Raising a lower bound a few operators at a time: 6 electrons in 5 orbitals of vinyl chloride with its C2–Cl bond stretched to 2.45 Å

Vinyl chloride (C₂H₃Cl, SMILES C=CCl, with its heavy atoms numbered from the left), with its C2–Cl bond stretched from 1.72 to 2.45 Å. Bond lengths in Å: C1–C2 1.32. We keep 6 electrons in 5 atom-centred combinations of RHF/cc-pVDZ orbitals, and freeze the other 26. They are 1 = sp(C1→C2), 2 = sp(C2→C1), 3 = pz(Cl), 4 = sp(C2→Cl), 5 = p(Cl→C2).

Let a_p and b_p remove an up and a down electron from orbital p, and E_pq = a_p†a_q + b_p†b_q. Then H = Σ h_pq E_pq + ½ Σ (pq|rs) (E_pq E_rs − δ_qr E_ps) is defined by these rounded integrals, with h_pq = h_qp and (pq|rs) = (qp|rs) = (rs|pq). Any others are set to zero. That can drop small repulsion integrals, apart from their mean field, which we add to h. With that and the rounding, this H is only a model of the active space. Energies are in millihartree.
h11 = −1860, h22 = −2141, h33 = −2074, h44 = −2117, h55 = −2187, h12 = −677, h14 = 25, h15 = −10, h24 = −128, h25 = 3, h45 = −107
(11|11) = 837, (11|22) = 560, (11|33) = 166, (11|44) = 400, (11|55) = 192, (22|22) = 852, (22|33) = 198, (22|44) = 614, (22|55) = 238, (33|33) = 522, (33|44) = 237, (33|55) = 466, (44|44) = 662, (44|55) = 293, (55|55) = 542
(12|12) = 16, (14|14) = 7, (24|24) = 67, (25|25) = 2, (35|35) = 32, (45|45) = 8
(11|12) = 23, (11|14) = −38, (11|15) = −8, (11|24) = −10, (11|25) = 3, (11|45) = −13, (22|12) = 30, (22|14) = −8, (22|15) = −3, (22|24) = −5, (22|25) = 2, (22|45) = −25, (33|14) = 7, (33|24) = 12, (33|25) = −4, (33|45) = −2, (44|14) = 16, (44|24) = 28, (44|45) = −7, (55|14) = 10, (55|24) = 16, (55|25) = −5, (55|45) = 4
(12|14) = −4, (15|24) = 2, (24|25) = −8, (24|45) = 4

E₀ is the lowest energy of this finite-basis H for N↑ = 3 up and N↓ = 3 down electrons. Write u_p = a_p†a_p and d_p = b_p†b_p for the occupations. ⟨H⟩ is linear in the moments, the expectation values of normal-ordered products, which make up the reduced density matrices (RDMs). As H is real, we can take the state to be real, so that a product and its adjoint have the same moment. We also average every state over exchanging up and down, so that ⟨d1⟩ = ⟨u1⟩ and so on. Minimizing ⟨H⟩ over all values of the moments that meet a chosen set of necessary conditions is a semidefinite program, and gives a lower bound (the variational 2-RDM method, or bootstrap).

The N-representability conditions that we impose are:
- Sum rules: ⟨(N↑ − 3)X⟩ = ⟨(N↓ − 3)X⟩ = 0, where X is 1, a_p†a_q or b_p†b_q.
- Box bounds: a product of occupations has a moment between 0 and 1, and any other moment is within ±0.5.
- ⟨A†A⟩ ≥ 0 for each single operator A that is a product of one or two creators or annihilators.
- The square O†O has ⟨O†O⟩ ≥ 0 for every real combination O of the operators in a chosen basis, so that their moment matrix ⟨A†B⟩ is positive semidefinite. It has a block for each way of changing N↑ and N↓, up to exchanging them: a†a (with b†b and 1), a†b, aa, ba, a†a†, a†b†, a and a†. Complete blocks give the P (pair), Q (hole pair) and G (particle–hole) conditions.

This H is small enough to diagonalize, so we do that first. To make a trial state, we take the main kets of the exact lowest state, and optimize and round their amplitudes. This trial state, which we don't normalize, gives an upper bound. In its kets, pq creates the singlet pair a_p†b_q† + a_q†b_p†, and pp creates a_p†b_p†.
ψ = 200|12 33 55⟩ + 194|22 33 55⟩ + 189|12 33 45⟩ + 169|11 33 45⟩ + 167|22 33 45⟩ + 166|11 33 55⟩ + 73|12 33 44⟩ + 70|11 33 44⟩ + 61|22 33 44⟩ − 18|15 22 33⟩ + 14|11 25 33⟩ − 10|33 44 55⟩ + 8|14 33 55⟩ − 5|14 22 33⟩ + 5|15 24 33⟩ − 4|15 33 44⟩ + 3|11 24 33⟩ + 3|24 33 55⟩
Its energy is U ≈ −8930.435, and its correlation energy, counted from the determinant of its most occupied natural orbitals, is 35. The orbitals hold 0.98, 1.02, 2.00, 0.70 and 1.30 electrons. By the gap we mean U minus the lower bound, and by a gain or loss a rise or fall of the lower bound. We also solve with complete blocks beforehand, and use that bound and E₀ to judge our progress and decide when to stop.

We start from 36 operators, and add 11 by a quick search that, after each solve, takes the candidate with the highest estimated gain per operator. That gives this basis:
Complete blocks: a, a†
Block a†a: 1, u1, a1†a4, u2, a2†a4, u3, a4†a1, u4, u5, d1, b1†b2, b2†b1, d2, d3, d4, b4†b5, b5†b1, b5†b2, d5
Block a†b: a1†b1, a1†b2, a2†b1, a2†b2, a3†b3, a4†b4, a4†b5, a5†b5
Block ba: b1a1, b2a2, b3a3, b4a4, b5a5
Block a†b†: a1†b1†, a2†b2†, a3†b3†, a4†b4†, a5†b5†
The bound is then −9013.0.

At each step we look for single operators or small groups that would rule out the current minimizer, and shortlist them, mainly by cheap estimates that use ψ. We try each candidate by solving again, and keep the one that raises the bound most per operator. Those that we show or work through are picked afterwards: the winner, and a sample that favours large gains and violations. Choices are made before rounding, and ties or very near ties are broken arbitrarily. Gains, losses and computed bounds follow from the rounded gaps, so a very small gain or loss shows as zero. Moments, matrix entries, weights and other diagnostics are each rounded from unrounded values, so they can disagree in the last digits, or show as zero when small. Numbers are computed in floating point unless they are called proved. Proved bounds are rounded outwards, and the windows between them come from the printed numbers, as do percentages. By the minimizer we mean the optimal moments, taken near their analytic centre if they aren't unique.

In tables, O combines the new operators, and perhaps some already in the basis, so that its square has a negative average at the minimizer.

Steps 1 and 2, showing only what we keep:
step | gap | add | O | ⟨O†O⟩ | in ψ | gain
1 | 82.6 | b5†b4 | a2†a4 + b5†b4 − 0.6 d5 | −0.94 | 0.22 | 26.9
2 | 55.7 | b5a4 | b4a4 + 0.6 b2a2 − 0.6 b5a4 | −0.20 | 0.090 | 21.7

If a square averages to −v at the minimizer, forcing it up to zero should raise the bound by about kv²/2, where k is its stiffness. A new operator often gains more than that, since it allows other squares too. One extra solve gives the stiffness of every square: 1/k = gᵀ(∇²Φ)⁻¹g, where g is the gradient of that average with respect to the independent moments, and Φ = −μ Σ log det is the interior-point solver's barrier, summed over the blocks and scalar inequalities, at the central path's point with μ = gap/200.

Step 3. The gap is 34.0. We try 30 candidates, and show 8.
(a) The minimizer has ⟨a1†a2†a5a4⟩ = 0.5 (0.00 in ψ; coefficient −8 in ⟨H⟩, counting every term with this moment), ⟨u2⟩ = 0.51, ⟨u4⟩ = 0.37, ⟨u1u4⟩ = 0.19 and ⟨u2u5⟩ = 0.33. For O = b1†b4 − b5†b2,
⟨O†O⟩ = [⟨u4⟩ − ⟨u1u4⟩] + [⟨u2⟩ − ⟨u2u5⟩] − 2⟨a1†a2†a5a4⟩ = 0.18 + 0.18 − 1.00 = −0.64, against 0.35 in ψ.
Adding b1†b4 would give the enlarged matrix the lowest eigenvalue −0.36, whose eigenvector's square has stiffness 420, which suggests a gain of 27. It gains 6.1.
(b) The minimizer has ⟨u1⟩ = 0.49, ⟨u1u5⟩ = 0.31 and ⟨u2u4⟩ = 0.18. For O = b2†b4 + b5†b1,
⟨O†O⟩ = [⟨u4⟩ − ⟨u2u4⟩] + [⟨u1⟩ − ⟨u1u5⟩] − 2⟨a1†a2†a5a4⟩ = 0.19 + 0.18 − 1.00 = −0.63, against 0.35 in ψ.
Adding b2†b4 would give eigenvalue −0.37 and stiffness 89, so we expect 6.1. It gains 10.5.
Gains from other candidates: a4†a2 → 8.8; a5†a1 → 4.6; a5†a2 → 4.6; a5†b4 → 4.2; a1†a2† and a4†a5† → 4.0; a2†b5† → 0.1.
We keep b2†b4, which moves an electron from sp(C2→Cl) to sp(C2→C1).

The dual solution is a certificate: it writes ⟨H⟩ as the bound plus nonnegative terms, such as weighted squares. A term's slack is its value in ψ, so the slacks add up to the gap and show where the bound, or ψ, falls short. In a tight certificate, an operator's square can therefore have a large weight only if the operator nearly annihilates ψ. A certificate's split into squares isn't unique, so squares that we quote in different places can come from different splits.

Step 4. The gap is 23.52. We try 30 candidates, and show 11.
Slack in each block or other part of the certificate, leaving out any that rounds to zero: single operators 0.1, a†a 13.5, a†b 3.9, ba 3.9, a†b† 0.2, a 1.0, a† 0.9.
(a) The minimizer has ⟨a3†b5†b3a5⟩ = −0.067 (0.00 in ψ; coefficient 64 in ⟨H⟩), ⟨u3⟩ = 0.985, ⟨u5⟩ = 0.649 and ⟨u3d5⟩ = 0.636. For O = a3†b5† + a5†b3†,
⟨O†O⟩ = 2[1 − ⟨u3⟩ − ⟨u5⟩ + ⟨u3d5⟩] + 2⟨a3†b5†b3a5⟩ = 0.004 − 0.134 = −0.130, against 0 in ψ.
Adding a3†b5† and a5†b3† would give eigenvalue −0.066 and stiffness 3000, so we expect 6.5. They gain 3.22, though neither helps alone.
(b) The minimizer has ⟨a1†b4†b1a5⟩ = −0.096 (0.00 in ψ; coefficient 0 in ⟨H⟩), ⟨a1†b4†b2a5⟩ = 0.074 (0.00 in ψ; coefficient 8 in ⟨H⟩), ⟨u1⟩ = 0.491, ⟨u2⟩ = 0.51, ⟨u1u4⟩ = 0.18, ⟨u1u5⟩ = 0.31, ⟨u2u4⟩ = 0.18, ⟨a1†a2⟩ = 0.490 and ⟨u4a1†a2⟩ = 0.173. For O = a4†a1 − a4†a2 + 0.7 b5†b1,
⟨O†O⟩ = [⟨u1⟩ − ⟨u1u4⟩] + [⟨u2⟩ − ⟨u2u4⟩] + 0.49[⟨u1⟩ − ⟨u1u5⟩] − 2[⟨a1†a2⟩ − ⟨u4a1†a2⟩] + 1.4⟨a1†b4†b1a5⟩ − 1.4⟨a1†b4†b2a5⟩ = 0.311 + 0.330 + 0.089 − 0.634 − 0.134 − 0.104 = −0.142, against 0.091 in ψ.
Adding a4†a2 would give eigenvalue −0.12 and stiffness 460, so we expect 3.3. It gains 5.84.
(c) The minimizer has ⟨a2†b2†b4a4⟩ = −0.060 (0.00 in ψ; coefficient 134 in ⟨H⟩), ⟨a1†b2†b4a4⟩ = 0.031 (0.00 in ψ; coefficient 0 in ⟨H⟩), ⟨u1d2⟩ = 0.28, ⟨u2d2⟩ = 0.22, ⟨u4d4⟩ = 0.05 and ⟨d2a1†a2⟩ = 0.251. For O = b2a2 − 0.9 b1a2 + 0.9 b4a4,
⟨O†O⟩ = ⟨u2d2⟩ + 0.81⟨u1d2⟩ + 0.81⟨u4d4⟩ − 1.8⟨d2a1†a2⟩ + 1.8⟨a2†b2†b4a4⟩ − 1.62⟨a1†b2†b4a4⟩ = 0.220 + 0.227 + 0.041 − 0.452 − 0.108 − 0.050 = −0.122, against 0.040 in ψ.
Adding b1a2 would give eigenvalue −0.066 and stiffness 60, so we expect 0.13. It gains 0.31. The new minimizer satisfies this square mainly by moving ⟨a1†b2†b4a4⟩ from 0.031 to −0.058.
Gains from other candidates: a2†a1 → 0.80; a5†a4 → 0.56; a5†b4 → 4.51; b4a1 → 0.88; a1†a4†, a2†a5† and a4†a5† → 1.56; a2†a3† and a3†a5† → 1.03; a3†b4†, a3†b5† and a5†b3† → 3.23; a5†b4† → 0.97.
We keep a4†a2, which moves an electron from sp(C2→C1) to sp(C2→Cl). The operator a4†a2 − a4†a1 takes an electron from the antibonding combination of sp(C2→C1) and sp(C1→C2), φ2 − φ1 (where φ_p is orbital p), which holds only 0.005 up electrons. So its square averages to only 0.0074 in ψ, against 0.34 for a4†a2 alone. The new certificate has a4†a2 in the square of a4†a2 − a4†a1 + 0.54 u2 − 1.04 + …, with weight 100.

Step 5. The gap is 17.68. We try 29 candidates, and show 9.
Terms with most slack, taking at most one from each block: the square of u2 + 0.86 d2 + 0.8 u1 − 1.32 + … with weight 417 has 4.4; the square of b4a4 − 0.38 b5a4 + 0.23 b2a2 + 0.03 b5a5 + … with weight 318 has 3.4.
The off-diagonal moments that lower the minimizer's energy most, relative to ψ, are ⟨a2†b2†b4a4⟩ = −0.06 (0.00 in ψ; coefficient 134 in ⟨H⟩), ⟨a2†a4⟩ = 0.035 (0.022 in ψ; coefficient −512 in ⟨H⟩) and ⟨d2a4†a5⟩ = 0.29 (0.22 in ψ; coefficient −100 in ⟨H⟩).
The minimizer has ⟨a1†b1†b4a4⟩ = −0.06 (0.00 in ψ; coefficient 14 in ⟨H⟩) and ⟨a1†b2†b4a4⟩ = −0.05 (0.00 in ψ; coefficient 0 in ⟨H⟩). For A = a1†a4, B = a2†a4, C = b5†b1 and D = b4†b1,
⟨A†A⟩ = ⟨u4⟩ − ⟨u1u4⟩ = 0.19
⟨A†B⟩ = −⟨u4a1†a2⟩ = −0.180, ⟨B†B⟩ = ⟨u4⟩ − ⟨u2u4⟩ = 0.19
⟨A†C⟩ = ⟨a1†b1†b5a4⟩ = −0.015, ⟨B†C⟩ = ⟨a1†b2†b4a5⟩ = −0.008, ⟨C†C⟩ = ⟨u1⟩ − ⟨u1u5⟩ = 0.18
⟨A†D⟩ = ⟨a1†b1†b4a4⟩ = −0.056, ⟨B†D⟩ = ⟨a1†b2†b4a4⟩ = −0.051, ⟨C†D⟩ = −⟨u1a4†a5⟩ = −0.221, ⟨D†D⟩ = ⟨u1⟩ − ⟨u1u4⟩ = 0.31
So O = A + B + C + 0.9D has ⟨O†O⟩ = −0.19, against 0.046 in ψ.
Adding b4†b1 would give eigenvalue −0.076 and stiffness 1000, so we expect 2.9. It gains 3.88.
Other candidates:
add | lowest eigenvector of the enlarged matrix | eigenvalue −v | eigenvector's square in ψ | k | kv²/2 | gain
a2†a1 | 0.6 a2†a1 + 0.5 b5†b4 + 0.4 b4†b5 − 0.3 u2 + … | −0.26 | 0.027 | 1.2 | 0.04 | 0.65
b4†b2 | 0.5 b4†b2 + 0.5 a2†a4 + 0.4 a1†a4 + 0.4 b5†b1 + … | −0.078 | 0.017 | 880 | 2.7 | 4.19
a5†b4 | 0.7 a5†b4 + 0.7 a3†b3 − 0.2 a5†b5 + 0.2 a4†b4 + … | −0.077 | 0.0030 | 1200 | 3.6 | 3.04
a1†a4†, a2†a5†, a4†a5† | 0.8 a4†a5† + 0.5 a2†a5† − 0.4 a1†a4† | −0.019 | 0.0046 | 4800 | 0.87 | 1.86
a1†b2† | 0.6 a1†b2† − 0.5 a5†b5† + 0.4 a1†b1† + 0.4 a4†b4† + … | −0.039 | 0.010 | 2.0 | <0.01 | 1.39
a2†b1† | 0.6 a2†b1† − 0.5 a5†b5† + 0.4 a1†b1† + 0.4 a4†b4† + … | −0.039 | 0.010 | 2.0 | <0.01 | 1.39
a4†b5† | 0.6 a4†b5† + 0.5 a3†b3† + 0.4 a4†b4† + 0.3 a5†b5† + … | −0.035 | 0.0070 | 170 | 0.10 | 1.38
a5†b4† | 0.6 a5†b4† + 0.5 a3†b3† + 0.4 a4†b4† + 0.3 a5†b5† + … | −0.035 | 0.0070 | 170 | 0.10 | 1.38
We keep b4†b2, which moves an electron from sp(C2→C1) to sp(C2→Cl). The new certificate has b4†b2 in the square of d2 + 0.71 b5†b1 + 0.46 a2†a4 + 0.37 b4†b2 − 0.65 + …, with weight 117, and its cross terms with b4†b2 supply 40 of the coefficient 134 of ⟨a2†b2†b4a4⟩ in ⟨H⟩.

Step 6. The gap is 13.49. We try 31 candidates, and show 8.
The minimizer has ⟨a3†b4†b3a5⟩ = 0.06 (0.00 in ψ; coefficient 0 in ⟨H⟩) and ⟨a3†b5†b3a5⟩ = −0.06 (0.00 in ψ; coefficient 64 in ⟨H⟩). For A = a3†b3, B = a5†b4 and C = a5†b5,
⟨A†A⟩ = ⟨u3⟩ − ⟨u3d3⟩ = 0.01
⟨A†B⟩ = −⟨a3†b4†b3a5⟩ = −0.06, ⟨B†B⟩ = ⟨u4⟩ − ⟨u4d5⟩ = 0.04
⟨A†C⟩ = −⟨a3†b5†b3a5⟩ = 0.06, ⟨B†C⟩ = ⟨a4†a5⟩ − ⟨d5a4†a5⟩ = 0.12, ⟨C†C⟩ = ⟨u5⟩ − ⟨u5d5⟩ = 0.31
So O = A + B − 0.5C has ⟨O†O⟩ = −0.17, against 0.004 in ψ.
Adding a5†b4 would give eigenvalue −0.081 and stiffness 1200, so we expect 3.9. It gains 3.78.
Other candidates:
add | eigenvector | −v | in ψ | k | kv²/2 | gain
a2†a1 | 0.6 a2†a1 + 0.5 b5†b4 + 0.4 b4†b5 − 0.3 u2 + … | −0.26 | 0.027 | 0.94 | 0.03 | 0.59
a3†a5, b3†b4, b3†b5 | 0.7 a3†a5 + 0.5 b3†b5 − 0.5 b3†b4 | −0.072 | 0 | 2600 | 6.7 | 2.65
a3†a5, b3†b5 | 0.7 a3†a5 + 0.7 b3†b5 | −0.048 | 0 | 9100 | 10 | 2.65
a5†a4 | 0.6 a5†a4 + 0.5 b2†b1 + 0.4 b1†b2 − 0.2 u5 + … | −0.24 | 0.016 | 0.76 | 0.02 | 1.03
b2†b5 | 0.5 b2†b4 − 0.3 b2†b5 − 0.3 u3 − 0.3 d1 + … | −0.011 | 0.010 | 4000 | 0.24 | 1.55
b1a2 | 0.7 b4a4 − 0.5 b1a2 + 0.4 b1a1 + 0.3 b2a2 + … | −0.011 | 0.0016 | 2900 | 0.18 | 0.22
b4a5 | 0.8 b4a4 + 0.4 b5a5 − 0.3 b5a4 − 0.3 b4a5 + … | −0.011 | 0.0019 | 13000 | 0.79 | 1.07
We keep a5†b4, which moves an electron from sp(C2→Cl) to p(Cl→C2) and flips its spin. To see why a5†b4 and a4†b4 go together, note that a5†b4|12 33 44⟩ = −a4†b4|12 33 45⟩. These kets have amplitudes 73 and 189 in ψ, so they cancel in a5†b4 + 0.39 a4†b4. Its square averages to 0.00025 in ψ, against 0.046 for a5†b4 alone. The new certificate has a5†b4 in the square of a5†b4 − 0.64 a4†b5 + 0.6 a4†b4 + 0.09 a2†b2 + …, with weight 69, and its cross terms with a5†b4 supply −12 of the coefficient −32 of ⟨a2†b4†b2a5⟩ in ⟨H⟩.

Step 7. The gap is 9.71. We try 31 candidates, and show 9.
Slack by part: a†a 8.1, a†b 0.2, ba 1.1, a†b† 0.3.
Terms with most slack: the square of d2 + 0.77 u2 + 0.54 u1 − 0.78 + … with weight 279 has 3.3; the square of b4a4 − 0.64 b5a4 + 0.25 b5a5 + 0.16 b2a2 + … with weight 157 has 1.0.
Off the diagonal, the energy is lowered most by ⟨d2a4†a5⟩ = 0.29 (0.22 in ψ; coefficient −100 in ⟨H⟩), ⟨a2†b2†b4a4⟩ = −0.034 (−0.004 in ψ; coefficient 134 in ⟨H⟩), ⟨a2†a4⟩ = 0.029 (0.022 in ψ; coefficient −512 in ⟨H⟩) and ⟨d1a1†a5⟩ = 0.010 (−0.012 in ψ; coefficient −32 in ⟨H⟩).
The minimizer has ⟨a1†b1†b4a4⟩ = −0.034 (−0.004 in ψ; coefficient 14 in ⟨H⟩), ⟨u1d1⟩ = 0.208, ⟨u1d2⟩ = 0.280, ⟨u4d4⟩ = 0.051, ⟨u4d5⟩ = 0.31, ⟨d1a1†a2⟩ = 0.241, ⟨d4a4†a5⟩ = 0.117, ⟨a1†b2†b4a4⟩ = −0.015, ⟨a1†b1†b5a4⟩ = 0.011 and ⟨a1†b2†b5a4⟩ = 0.017. For O = b1a1 + b4a4 − 0.7 b2a1 − 0.4 b5a4,
⟨O†O⟩ = ⟨u1d1⟩ + ⟨u4d4⟩ + 0.49⟨u1d2⟩ + 0.16⟨u4d5⟩ + 2⟨a1†b1†b4a4⟩ − 1.4⟨d1a1†a2⟩ − 0.8⟨a1†b1†b5a4⟩ − 1.4⟨a1†b2†b4a4⟩ − 0.8⟨d4a4†a5⟩ + 0.56⟨a1†b2†b5a4⟩ = 0.446 (diagonal) − 0.477 (cross terms) = −0.031, against 0.0088 in ψ.
Adding b2a1 would give eigenvalue −0.014 and stiffness 3100, so we expect 0.30. It gains 0.33.
Other candidates:
add | eigenvector | −v | in ψ | k | kv²/2 | gain
a1†a2 | 0.6 a1†a2 + 0.6 b5†b4 + 0.4 b4†b5 − 0.2 u1 + … | −0.16 | 0.054 | 0.54 | 0.01 | 0.24
a2†a1 | 0.6 a2†a1 + 0.5 b5†b4 + 0.4 b4†b5 − 0.3 u2 + … | −0.26 | 0.027 | 0.66 | 0.02 | 0.35
a2†a5 | 0.5 a2†a4 − 0.3 a2†a5 − 0.3 b2†b1 + 0.3 u5 + … | −0.0088 | 0.0072 | 5.9 | <0.01 | 0.71
a4†a5 | 0.5 b2†b1 + 0.5 a4†a5 + 0.4 b1†b2 − 0.3 u4 + … | −0.21 | 0.026 | 0.74 | 0.02 | 1.76
a5†a4 | 0.6 a5†a4 + 0.5 b2†b1 + 0.4 b1†b2 − 0.2 u5 + … | −0.25 | 0.014 | 0.54 | 0.02 | 1.40
b1a2 | 0.7 b4a4 − 0.5 b1a2 + 0.4 b1a1 + 0.3 b2a2 + … | −0.014 | 0.0021 | 400 | 0.04 | 0.41
a4†b5† | 0.7 a3†b3† + 0.5 a4†b5† + 0.4 a4†b4† + 0.3 a5†b5† + … | −0.015 | 0.0011 | 140 | 0.02 | 0.20
a5†b4† | 0.7 a3†b3† + 0.5 a5†b4† + 0.4 a4†b4† + 0.3 a5†b5† + … | −0.015 | 0.0011 | 140 | 0.02 | 0.20
We keep a4†a5, which moves an electron from p(Cl→C2) to sp(C2→Cl). The operator a4†a5 − 1.4 u4 takes an electron from the antibonding combination of p(Cl→C2) and sp(C2→Cl), φ5 − 1.4φ4, which holds only 0.03 up electrons. So its square averages to only 0.10 in ψ, against 0.65 for a4†a5 alone. The new certificate has a4†a5 in the square of u4 + 0.78 d2 − 0.69 a4†a5 − 1.25 + …, with weight 93, and its cross terms with a4†a5 supply all of the coefficient −100 of ⟨d2a4†a5⟩ in ⟨H⟩.

Step 8. The gap is 7.95. We try 31 candidates, and show 7.
(a) The minimizer has ⟨a1†b1†b4a4⟩ = −0.032 (−0.004 in ψ; coefficient 14 in ⟨H⟩), ⟨u1d1⟩ = 0.2074 (0.215 in ψ), ⟨u1d2⟩ = 0.281, ⟨u4d4⟩ = 0.051, ⟨d1a1†a2⟩ = 0.2410 and ⟨a1†b2†b4a4⟩ = −0.013. For O = b1a1 − 0.8 b1a2 + 0.4 b4a4,
⟨O†O⟩ = ⟨u1d1⟩ + 0.64⟨u1d2⟩ + 0.16⟨u4d4⟩ − 1.6⟨d1a1†a2⟩ + 0.8⟨a1†b1†b4a4⟩ − 0.64⟨a1†b2†b4a4⟩ = 0.2074 + 0.1798 + 0.0082 − 0.3856 − 0.0256 + 0.0083 = −0.0075, against 0.010 in ψ.
Adding b1a2 would give eigenvalue −0.014 and stiffness 3000, so we expect 0.29. It gains 0.45.
(b) The minimizer has ⟨a1†b4†b5a2⟩ = 0.26 (0.23 in ψ; coefficient 0 in ⟨H⟩) and ⟨d1a4†a5⟩ = 0.186 (0.218 in ψ; coefficient −52 in ⟨H⟩). For A = u1, B = a1†a2, C = b5†b4 and D = d5,
⟨A†A⟩ = ⟨u1⟩ = 0.490
⟨A†B⟩ = ⟨a1†a2⟩ = 0.493, ⟨B†B⟩ = ⟨u2⟩ − ⟨u1u2⟩ = 0.507
⟨A†C⟩ = ⟨d1a4†a5⟩ = 0.186, ⟨B†C⟩ = ⟨a1†b4†b5a2⟩ = 0.265, ⟨C†C⟩ = ⟨u4⟩ − ⟨u4u5⟩ = 0.350
⟨A†D⟩ = ⟨u1d5⟩ = 0.311, ⟨B†D⟩ = ⟨d5a1†a2⟩ = 0.319, ⟨C†D⟩ = ⟨a4†a5⟩ = 0.436, ⟨D†D⟩ = ⟨u5⟩ = 0.65
So O = A − B + 0.8C − 0.5D has ⟨O†O⟩ = −0.070, against 0.032 in ψ.
Adding a1†a2 would give eigenvalue −0.042 and stiffness 32, so we expect 0.03. It gains 1.45.
Gains from other candidates: a2†a1 → 1.40; a5†a4 → 1.29; a2a1 and a4a1 → 0.60; b4a2 → 0.12; a2†a5† and a4†a5† → 0.70.
We keep a1†a2, which moves an electron from sp(C2→C1) to sp(C1→C2). The operator a1†a2 − u1 takes an electron from the antibonding combination of sp(C2→C1) and sp(C1→C2), φ2 − φ1, which holds only 0.005 up electrons. So its square averages to only 0.0081 in ψ, against 0.51 for a1†a2 alone. The new certificate has a1†a2 in the square of u1 + 0.56 u2 − 0.42 a1†a2 − 0.7 + …, with weight 406.

Step 9. The gap is 6.50. We try 31 candidates, and show 9.
Slack by part: a†a 5.0, a†b 0.2, ba 1.0, a†b† 0.3.
(a) The minimizer has ⟨a1†b1†b4a4⟩ = −0.035 (−0.004 in ψ; coefficient 14 in ⟨H⟩), ⟨u1d1⟩ = 0.208 (0.215 in ψ), ⟨u1d2⟩ = 0.281, ⟨u4d4⟩ = 0.051, ⟨d1a1†a2⟩ = 0.2417 and ⟨a1†b2†b4a4⟩ = −0.011. For O = b1a1 − 0.8 b2a1 + 0.4 b4a4,
⟨O†O⟩ = ⟨u1d1⟩ + 0.64⟨u1d2⟩ + 0.16⟨u4d4⟩ − 1.6⟨d1a1†a2⟩ + 0.8⟨a1†b1†b4a4⟩ − 0.64⟨a1†b2†b4a4⟩ = 0.2080 + 0.1798 + 0.0082 − 0.3867 − 0.0280 + 0.0070 = −0.0117, against 0.010 in ψ.
Adding b2a1 would give eigenvalue −0.019 and stiffness 160, so we expect 0.03. It gains 0.61.
(b) The minimizer has ⟨a1†b1†b4a4⟩ = −0.035 (−0.004 in ψ; coefficient 14 in ⟨H⟩). For A = a5†b5†, B = a1†b1†, C = a1†b2† and D = a4†b4†,
⟨A†A⟩ = 1 − 2⟨u5⟩ + ⟨u5d5⟩ = 0.043
⟨A†B⟩ = ⟨a1†b1†b5a5⟩ = −0.0078, ⟨B†B⟩ = 1 − 2⟨u1⟩ + ⟨u1d1⟩ = 0.228
⟨A†C⟩ = ⟨a1†b2†b5a5⟩ = 0, ⟨B†C⟩ = −⟨a1†a2⟩ + ⟨d1a1†a2⟩ = −0.2516, ⟨C†C⟩ = 1 − ⟨u1⟩ − ⟨u2⟩ + ⟨u1d2⟩ = 0.282
⟨A†D⟩ = ⟨a4†b4†b5a5⟩ = 0.121, ⟨B†D⟩ = ⟨a1†b1†b4a4⟩ = −0.035, ⟨C†D⟩ = ⟨a1†b2†b4a4⟩ = −0.011, ⟨D†D⟩ = 1 − 2⟨u4⟩ + ⟨u4d4⟩ = 0.340
So O = A − 0.9B − 0.8C − 0.5D has ⟨O†O⟩ = −0.016, against 0.0072 in ψ.
Adding a1†b2† would give eigenvalue −0.0078 and stiffness 0.55, so we expect less than 0.01. It gains 0.34.
Gains from other candidates: a2†a1 → 0.10; a5†a4 → 0.10; b1†b4 → 0.15; b4†b1 → 0.31; a2a1 and a4a1 → 0.50; b1a2 → 0.69; a2†a5† and a4†a5† → 0.54.
We keep b1a2, which takes a pair from sp(C1→C2) and sp(C2→C1). The operator b1a2 − b2a2 takes an electron from the antibonding combination of sp(C1→C2) and sp(C2→C1), φ1 − φ2, which holds only 0.005 down electrons. So its square averages to only 0.0040 in ψ, against 0.28 for b1a2 alone. The new certificate has b1a2 in the square of b1a2 − 0.69 b1a1 − 0.48 b2a2 − 0.15 b4a4 + …, with weight 164.

Step 10. The gap is 5.81. We try 31 candidates, and show 8.
Terms with most slack: the square of a2†a4 + 0.96 a1†a4 − 0.81 a4†a1 + 0.8 a4†a2 + … with weight 173 has 2.2.
Off the diagonal, the energy is lowered most by ⟨a2†a4⟩ = 0.029 (0.022 in ψ; coefficient −512 in ⟨H⟩), ⟨a2†b2†b4a4⟩ = −0.026 (−0.004 in ψ; coefficient 134 in ⟨H⟩), ⟨d1a1†a5⟩ = 0.002 (−0.012 in ψ; coefficient −32 in ⟨H⟩) and ⟨a2†b2†b5a4⟩ = 0.014 (0.004 in ψ; coefficient −32 in ⟨H⟩).
add | eigenvector | −v | in ψ | k | kv²/2 | gain
a1†a5 | 0.5 b2†b1 − 0.4 a1†a5 − 0.4 a2†a4 − 0.3 u5 + … | −0.010 | 0.0083 | 10 | <0.01 | 1.05
a2†a1 | 0.6 a2†a1 − 0.6 b5†b1 + 0.4 b5†b2 − 0.3 u2 + … | −0.025 | 0.0031 | 0.36 | <0.01 | 0.06
a5†a1 | 0.5 a5†a1 − 0.5 b2†b1 + 0.3 a4†a2 − 0.3 b5†b4 + … | −0.017 | 0.0070 | 0.66 | <0.01 | 0.41
b1†b5 | 0.5 b5†b1 + 0.5 b2†b4 + 0.3 b1†b5 + 0.2 b4†b2 + … | −0.0064 | 0.0074 | 13 | <0.01 | 0.86
a1†b5 | 0.6 a1†b2 − 0.5 a1†b1 + 0.4 a5†b5 − 0.1 a1†b5 + … | −0.0048 | 0.0016 | 1000 | 0.01 | 0.30
a2a1, a4a1 | a2a1 − 0.1 a4a1 | −0.00090 | 0.00014 | 1100000 | 0.45 | 0.37
b4a5 | 0.6 b4a4 + 0.5 b1a2 − 0.4 b4a5 + 0.3 b5a5 + … | −0.0013 | 0.0017 | 11000 | 0.01 | 0.10
a2†a5†, a4†a5† | a4†a5† + 0.1 a2†a5† | −0.0014 | 0.00015 | 340000 | 0.33 | 0.40
We keep a1†a5, which moves an electron from p(Cl→C2) to sp(C1→C2).

Step 11. The gap is 4.76. We try 31 candidates, and show 9.
Slack by part: a†a 3.73, a†b 0.16, ba 0.54, a†b† 0.33.
add | eigenvector | −v | in ψ | k | kv²/2 | gain
a5†a1, a5†a2 | 0.5 a5†a2 + 0.4 b5†b4 − 0.4 a5†a1 + 0.3 b2†b1 + … | −0.017 | 0.0016 | 0.60 | <0.01 | 0.42
b4†b1 | 0.6 b4†b2 − 0.5 b4†b1 + 0.3 a1†a4 − 0.2 u5 + … | −0.0018 | 0.0023 | 54000 | 0.09 | 0.35
a2a1, a4a1 | a2a1 − 0.1 a4a1 | −0.00084 | 0.00014 | 880000 | 0.31 | 0.29
b4a1 | 0.7 b1a2 − 0.6 b2a2 − 0.2 b5a4 + 0.08 b4a1 + … | −0.00073 | 0.00023 | 85000 | 0.02 | 0.14
b1a4 | 0.7 b1a1 − 0.6 b1a2 − 0.4 b4a4 + 0.06 b1a4 + … | −0.00039 | 0.00038 | 240000 | 0.02 | 0.07
a1†a5†, a4†a5† | a4†a5† − 0.1 a1†a5† | −0.0014 | 0.00019 | 270000 | 0.26 | 0.31
a1†b2† | 0.7 a1†b2† − 0.4 a5†b5† + 0.4 a1†b1† + 0.4 a2†b2† + … | −0.0045 | 0.0027 | 1400 | 0.01 | 0.51
a2†b1† | 0.7 a2†b1† − 0.4 a5†b5† + 0.4 a1†b1† + 0.4 a2†b2† + … | −0.0045 | 0.0027 | 1400 | 0.01 | 0.51
a4†b5† | 0.7 a3†b3† + 0.5 a4†b5† + 0.4 a4†b4† + 0.3 a5†b5† + … | −0.013 | 0.0008 | 110 | 0.01 | 0.34
We keep a1†b2†, which puts a pair into sp(C1→C2) and sp(C2→C1). The operator a1†b2† + a1†b1† puts an electron into the bonding combination of sp(C2→C1) and sp(C1→C2), φ2 + φ1, which already holds 1.00 down electrons. So its square averages to only 0.0029 in ψ, against 0.28 for a1†b2† alone. The new certificate has a1†b2† in the square of a1†b2† + 0.64 a1†b1† + 0.48 a2†b2† + 0.1 a4†b4† + …, with weight 226, and its cross terms with a1†b2† supply −507 of the coefficient −2708 of ⟨a1†a2⟩ in ⟨H⟩.

Step 12. The gap is 4.25. We try 31 candidates.
Off the diagonal, the energy is lowered most by ⟨a2†a4⟩ = 0.029 (0.022 in ψ; coefficient −512 in ⟨H⟩), ⟨a2†b2†b4a4⟩ = −0.017 (−0.004 in ψ; coefficient 134 in ⟨H⟩), ⟨a2†b4†b2a4⟩ = −0.013 (−0.004 in ψ; coefficient 134 in ⟨H⟩) and ⟨a3†b3†b5a5⟩ = −0.0033 (0.0000 in ψ; coefficient 64 in ⟨H⟩).
As a check, we then solve for each operator not yet in block ba, with these gains: b2a1 → 0.08; b3a1 → 0.00; b4a1 → 0.27; b5a1 → 0.01; b3a2 → 0.00; b4a2 → 0.36; b5a2 → 0.25; b1a3 → 0.00; b2a3 → 0.00; b4a3 → 0.00; b5a3 → 0.00; b1a4 → 0.18; b2a4 → 0.16; b3a4 → 0.00; b1a5 → 0.00; b2a5 → 0.05; b3a5 → 0.00; b4a5 → 0.05.
And for each not yet in block a†b†: a1†b3† → 0.00; a1†b4† → 0.05; a1†b5† → 0.01; a2†b1† → 0.18; a2†b3† → 0.00; a2†b4† → 0.04; a2†b5† → 0.06; a3†b1† → 0.00; a3†b2† → 0.00; a3†b4† → 0.00; a3†b5† → 0.00; a4†b1† → 0.16; a4†b2† → 0.12; a4†b3† → 0.00; a4†b5† → 0.30; a5†b1† → 0.01; a5†b2† → 0.10; a5†b3† → 0.00; a5†b4† → 0.38.
The best of these is also the best of our candidates. We keep a5†b4†, which puts a pair into sp(C2→Cl) and p(Cl→C2). Note that a5†b5†|12 33 44⟩ = −a5†b4†|12 33 45⟩. These kets have amplitudes 73 and 189 in ψ, so they cancel in a5†b5† + 0.39 a5†b4†. Its square averages to 0.00020 in ψ, against 0.046 for a5†b5† alone. The new certificate has a5†b4† in the square of a5†b5† + 0.47 a5†b4† + 0.33 a1†b2† + 0.1 a4†b4† + …, with weight 253, and its cross terms with a5†b4† supply −261 of the coefficient −428 of ⟨a4†a5⟩ in ⟨H⟩.

Step 13. The gap is 3.87. We try 31 candidates, and show 8.
Terms with most slack: the square of a2†a4 − 0.7 u1 + 0.66 a1†a4 − 0.6 u2 + … with weight 189 has 1.0; the square of a1†b2† + 0.75 a3†b3† + 0.67 a2†b2† + 0.46 a1†b1† + … with weight 102 has 0.35.
add | eigenvector | −v | in ψ | k | kv²/2 | gain
a2†a5 | 0.5 a2†a5 + 0.5 a1†a5 + 0.5 b2†b1 − 0.3 d2 + … | −0.016 | 0.0021 | 52 | 0.01 | 0.40
a5†a4 | 0.6 a5†a4 + 0.5 b5†b2 − 0.5 b5†b1 + 0.2 u4 + … | −0.013 | 0.0014 | 0.44 | <0.01 | 0.14
b1†b4 | 0.5 b5†b1 + 0.5 b2†b4 + 0.5 b1†b4 − 0.4 b5†b2 + … | −0.0059 | 0.0016 | 7900 | 0.14 | 0.32
a2a1, a4a1 | a2a1 − 0.1 a4a1 | −0.00082 | 0.00013 | 1200000 | 0.40 | 0.39
b1a4 | 0.7 b1a1 − 0.5 b4a4 − 0.4 b2a2 + 0.08 b1a4 + … | −0.00094 | 0.00074 | 180000 | 0.08 | 0.18
a2†a5†, a4†a5† | a4†a5† + 0.1 a2†a5† | −0.0013 | 0.00013 | 450000 | 0.38 | 0.48
a2†b1† | 0.6 a1†b1† + 0.5 a2†b1† + 0.4 a1†b2† + 0.4 a2†b2† + … | −0.00063 | 0.0012 | 210000 | 0.04 | 0.09
a2†b4† | 0.7 a5†b4† + 0.6 a4†b4† + 0.3 a2†b2† + 0.09 a2†b4† + … | −0.0027 | 0.00092 | 70000 | 0.26 | 0.27
We keep a2†a5, which moves an electron from p(Cl→C2) to sp(C2→C1). Note that a2†a5|12 33 55⟩ = −a1†a5|22 33 55⟩. These kets have amplitudes 200 and 194 in ψ, so they cancel in a2†a5 + a1†a5. Its square averages to 0.0057 in ψ, against 0.32 for a2†a5 alone. The new certificate has a2†a5 in the square of a1†a5 − 0.95 b5†b1 + 0.84 a2†a5 + 0.61 b5†b2 + …, with weight 75.

Step 14. The gap is 3.47. We try 31 candidates, and show 7.
Slack by part: a†a 2.31, a†b 0.46, ba 0.17, a†b† 0.53.
add | eigenvector | −v | in ψ | k | kv²/2 | gain
a2†a1 | 0.6 a2†a1 + 0.5 b5†b4 − 0.3 u2 − 0.3 b5†b2 + … | −0.0045 | 0.0011 | 4900 | 0.05 | 0.23
a5†a4 | 0.6 a5†a4 + 0.5 b5†b2 − 0.4 b5†b1 + 0.2 b2†b1 + … | −0.0092 | 0.0011 | 780 | 0.03 | 0.21
a2†b4 | 0.5 a5†b5 − 0.5 a1†b1 + 0.4 a1†b2 + 0.1 a2†b4 + … | −0.0021 | 0.00041 | 410 | <0.01 | 0.07
a2†b5 | 0.6 a5†b5 + 0.5 a4†b5 − 0.4 a1†b1 + 0.1 a2†b5 + … | −0.0037 | 0.00080 | 17000 | 0.12 | 0.17
a2a1, a4a2 | a2a1 − 0.1 a4a2 | −0.00075 | 0.00018 | 1200000 | 0.34 | 0.31
b5a1 | 0.7 b2a2 − 0.5 b1a2 + 0.3 b4a4 − 0.07 b5a1 + … | −0.0011 | 0.00071 | 66000 | 0.04 | 0.06
a2†b4† | 0.6 a5†b4† + 0.6 a4†b4† + 0.4 a2†b2† + 0.09 a2†b4† + … | −0.0021 | 0.00090 | 99000 | 0.22 | 0.24
We keep a2†b4†, which puts a pair into sp(C2→C1) and sp(C2→Cl). The new certificate has a2†b4† in the square of a5†b4† + 0.94 a4†b4† + 0.5 a2†b2† + 0.11 a2†b4† + …, with weight 90, and its cross terms with a2†b4† supply 19 of the coefficient 112 of ⟨d4a2†a4⟩ in ⟨H⟩.

Step 15. The gap is 3.23. We try 31 candidates, and show 8.
add | eigenvector | −v | in ψ | k | kv²/2 | gain
a2†a1 | 0.6 a2†a1 + 0.5 b5†b4 − 0.3 u2 − 0.2 d5 + … | −0.0053 | 0.0011 | 5500 | 0.08 | 0.28
a5†a4 | 0.6 a5†a4 − 0.5 b5†b1 + 0.5 b5†b2 + 0.2 b2†b1 + … | −0.013 | 0.0011 | 590 | 0.05 | 0.19
a2a1, a4a2 | a2a1 − 0.1 a4a2 | −0.00064 | 0.00016 | 1200000 | 0.25 | 0.23
b4a2 | 0.7 b1a2 − 0.6 b2a2 − 0.3 b4a4 + 0.08 b4a2 + … | −0.00074 | 0.00028 | 180000 | 0.05 | 0.12
a1†a2†, a1†a5†, a4†a5† | 0.9 a4†a5† − 0.5 a1†a2† − 0.07 a1†a5† | −0.0017 | 0.00012 | 220000 | 0.32 | 0.44
a2†a5†, a4†a5† | a4†a5† + 0.1 a2†a5† | −0.00075 | 0.00014 | 550000 | 0.15 | 0.24
a4†b1† | 0.6 a4†b4† + 0.5 a2†b2† + 0.4 a5†b4† − 0.05 a4†b1† + … | −0.00084 | 0.00068 | 620000 | 0.22 | 0.21
a4†b2† | 0.6 a4†b4† + 0.5 a5†b4† + 0.5 a2†b2† + 0.05 a4†b2† + … | −0.00078 | 0.00068 | 800000 | 0.24 | 0.18
We keep a2†a1, which moves an electron from sp(C1→C2) to sp(C2→C1). Note that a2†a1|11 33 45⟩ = u2|12 33 45⟩. These kets have amplitudes 169 and 189 in ψ, so they cancel in a2†a1 − 0.89 u2. Its square averages to 0.011 in ψ, against 0.49 for a2†a1 alone. The new certificate has a2†a1 in the square of u2 − 0.64 a2†a1 + 0.44 d2 − 0.82 + …, with weight 1007.

Steps 16 to 28, showing only what we keep:
step | gap | add | O | ⟨O†O⟩ | in ψ | gain
16 | 2.951 | a4†b2† | a4†b4† + a5†b4† + 0.7 a2†b2† + 0.6 a1†b2† + 0.1 a2†b4† + 0.08 a4†b2† | −0.0015 | 0.0021 | 0.184
17 | 2.767 | b4†b1 | (no short one found with round coefficients and a sizeable violation) | – | – | 0.197
18 | 2.570 | b1†b5 | (no short one found with round coefficients and a sizeable violation) | – | – | 0.206
19 | 2.364 | b4a2 | b2a2 − 0.9 b1a2 + 0.4 b4a4 − 0.16 b5a5 − 0.1 b4a2 | −0.00094 | 0.00060 | 0.167
20 | 2.197 | b2a1 | b1a2 − 0.6 b2a1 − 0.43 b2a2 + 0.1 b4a2 | −0.00055 | 0.00059 | 0.134
21 | 2.063 | b1a4 | b2a1 − b1a2 − 0.1 b4a2 + 0.1 b1a4 | −0.00039 | 0.00031 | 0.128
22 | 1.935 | b1†b4 | b5†b1 − b5†b2 + 0.93 b2†b4 + 0.9 b1†b4 + 0.07 a2†a4 + 0.06 b5†b4 | −0.00094 | 0.0048 | 0.119
23 | 1.816 | a2†b1† | a1†b1† + 0.8 a1†b2† + 0.8 a2†b1† + 0.8 a2†b2† − 0.1 a5†b4† | −0.00061 | 0.0012 | 0.094
24 | 1.722 | a5†a2 | (no short one found with round coefficients and a sizeable violation) | – | – | 0.100
25 | 1.622 | a4†b5† | a5†b5† + 0.64 a4†b4† + 0.54 a4†b5† + 0.54 a5†b4† + 0.05 a2†b4† + 0.05 a4†b2† | −0.00046 | 0.00035 | 0.050
26 | 1.572 | a5†a1 | (no short one found with round coefficients and a sizeable violation) | – | – | 0.043
27 | 1.529 | a3†a4†, a3†a5† | a3†a5† + 0.9 a3†a4† | −0.00082 | 0 | 0.078
28 | 1.451 | a1†a2†, a2†a5†, a4†a5† | a4†a5† − 0.7 a1†a2† + 0.06 a2†a5† | −0.00081 | 0.00014 | 0.106

With 31 operators added, the bound is −8931.780 and the gap is 1.345. We stop here, because little is left to gain in this way.

To judge what completing one block would gain, we can add up kv²/2 over the negative eigenvectors that it would have at the last minimizer:
block | lowest eigenvalue | Σ kv²/2 | gain
a†a | −0.016 | 0.018 | 0.056
a†b | −0.015 | 0.001 | 0.125
aa | −0.000021 | 0.001 | 0.002
ba | −0.0016 | 0.002 | 0.082
a†a† | −0.00037 | 0.011 | 0.040
a†b† | −0.025 | 0.012 | 0.086
Completing every block, which gives all of P, Q and G, would leave a gap of 1.011. Adding the T1 and T2 conditions as well, ⟨O†O + OO†⟩ ≥ 0 for every cubic O, would leave 0.089.

To see which of the first 18 choices still matter, we take each out of the final basis in turn:
operators | gain when added | loss if removed now
b5†b4 | 26.9 | 2.07
b5a4 | 21.7 | 0.281
b2†b4 | 10.5 | 0.254
a4†a2 | 5.84 | 0.148
b4†b2 | 4.19 | 0.171
a5†b4 | 3.78 | 1.65
a4†a5 | 1.76 | 0.085
a1†a2 | 1.45 | 0.164
b1a2 | 0.69 | 0.169
a1†a5 | 1.05 | 0.290
a1†b2† | 0.51 | 0.016
a5†b4† | 0.38 | 0.003
a2†a5 | 0.40 | 0.278
a2†b4† | 0.24 | 0.038
a2†a1 | 0.28 | 0.261
a4†b2† | 0.184 | 0.038
b4†b1 | 0.197 | 0.080
b1†b5 | 0.206 | 0.124

The sum-of-squares certificate for the conditions that we chose, rounded to rational numbers and verified in exact arithmetic, proves E₀ ≥ −8931.780. These are some of its main squares:
weight | operator | slack
746 | d2 + 0.44 d1 + 0.38 b5†b4 − 0.76 + … | 0.19
736 | b1a2 − 0.38 b2a2 − 0.37 b2a1 − 0.33 b1a1 + … | 0.13
664 | u2 − 0.39 a2†a1 + 0.38 a1†a2 − 0.48 + … | 0.21
403 | d1 + 0.7 u1 − 0.49 b1†b2 − 0.76 + … | 0.21
174 | a2†b2† + 0.78 a1†b2† + 0.78 a2†b1† + 0.75 a1†b1† + … | 0.05
113 | u1 − 0.54 a1†a2 + 0.49 a2†a1 − 0.54 + … | 0.03

With the trial state, we have proved −8931.780 ≤ E₀ ≤ −8930.434, a window of 1.346, or 3.8% of ψ's correlation energy. Our earlier diagonalization gave E₀ ≈ −8930.524, so the lower bound is off by 1.256 and the upper by 0.090.